A conformal image of the disc, of degree 6

The region is the image of |z| < 1 under f = z + z²/2 + z³/3 + z⁴/4 + z⁵/5 + z⁶/12. Bound the lowest eigenvalue λ of the continuum −∇² with a hard wall.

Bounds are rounded outwards (lower ones down, upper ones up). Gaps and percentages come from the printed bounds.

Here f′ = 1 + z + z² + z³ + z⁴ + z⁵/2. As (1 − z)f′ = 1 − z⁵/2 − z⁶/2 has a positive real part, f is close-to-convex and so one-to-one (Kaplan). Pulled back to the disc, with z = r exp(iθ), the problem is −∇²ψ = λ|f′|²ψ. The area is π(1 + 1/2 + 1/3 + 1/4 + 1/5 + 1/24) ≤ 2.32500π, so with j = 2.4048255…, Faber–Krahn gives λ ≥ j²/2.32500 ≥ 2.487. The trial state 1 − r² gives λ ≤ 1/(1/6 + 1/24 + 1/60 + 1/120 + 1/210 + 1/1344) ≤ 4.187. The torsion function solves −∇²w₁ = |f′|² term by term:

source | term of w₁ | ∫source×w₁/π
1 | (1 − r²)/4 | 47/224
r² | (1 − r⁴)/16 | 269/3584
r⁴ | (1 − r⁶)/36 | 89/2268
r⁶ | (1 − r⁸)/64 | 0.024287
r⁸ | (1 − r¹⁰)/100 | 0.016566
r¹⁰/4 | (1 − r¹²)/576 | 0.003011
2r × cos θ | (r − r³)/4 × cos θ | 29/336
2r³ × cos θ | (r − r⁵)/12 × cos θ | 61/1344
2r⁵ × cos θ | (r − r⁷)/24 × cos θ | 0.028191
2r⁷ × cos θ | (r − r⁹)/40 × cos θ | 0.019276
r⁹ × cos θ | (r − r¹¹)/120 × cos θ | 0.007019
2r² × cos 2θ | (r² − r⁴)/6 × cos 2θ | 5/168
2r⁴ × cos 2θ | (r² − r⁶)/16 × cos 2θ | 33/1792
2r⁶ × cos 2θ | (r² − r⁸)/30 × cos 2θ | 0.012553
r⁸ × cos 2θ | (r² − r¹⁰)/96 × cos 2θ | 0.004559
2r³ × cos 3θ | (r³ − r⁵)/8 × cos 3θ | 1/84
2r⁵ × cos 3θ | (r³ − r⁷)/20 × cos 3θ | 0.008065
r⁷ × cos 3θ | (r³ − r⁹)/72 × cos 3θ | 0.002916
2r⁴ × cos 4θ | (r⁴ − r⁶)/10 × cos 4θ | 19/4200
r⁶ × cos 4θ | (r⁴ − r⁸)/48 × cos 4θ | 0.001625
r⁵ × cos 5θ | (r⁵ − r⁷)/24 × cos 5θ | 1/2016

The last column adds up to m₁ ≤ 0.64899. The disc with the same torsional rigidity πm₁ has a lower level (Kohler-Jobin), so λ ≥ j²/√(8m₁) ≥ 2.5380. Iterate −∇²wₙ₊₁ = |f′|²wₙ exactly, with mₙ = ∫|f′|²wₙ/π and m₀ = area/π. Then wₙ has the energy m₂ₙ₋₁/m₂ₙ, an upper bound, and the variance m₂ₙ₋₂/m₂ₙ − (m₂ₙ₋₁/m₂ₙ)². From below, Payne–Rayner's (∫ψ)² ≥ (4π/λ)∫ψ² gives λ²ⁿ⁺¹ ≥ 4/m₂ₙ, and Temple can use λ₂ ≥ 4.97, twice Faber–Krahn's bound (Krahn–Szegő).

n | m₂ₙ₋₁ | m₂ₙ | variance | Payne–Rayner | Temple | upper | Temple's gap/upper | time so far
1 | 0.6489847 | 0.2439924 | 2.454 | 2.5403 | 1.597 | 2.660 | 40% | 3 ms
2 | 0.09475545 | 0.03699484 | 0.035 | 2.5514 | 2.546 | 2.5614 | 0.60% | 20 ms
3 | 0.01445775 | 0.005651200 | 0.00121 | 2.5534 | 2.55784 | 2.558351 | 0.020% | 70 ms

The best mixtures of the first two, three and four iterates put λ in [2.5517, 2.5588], [2.558218, 2.558237] and [2.558235, 2.558236]. Against the last upper bound, Faber–Krahn is 2.8% too low, and Kohler-Jobin 0.79%.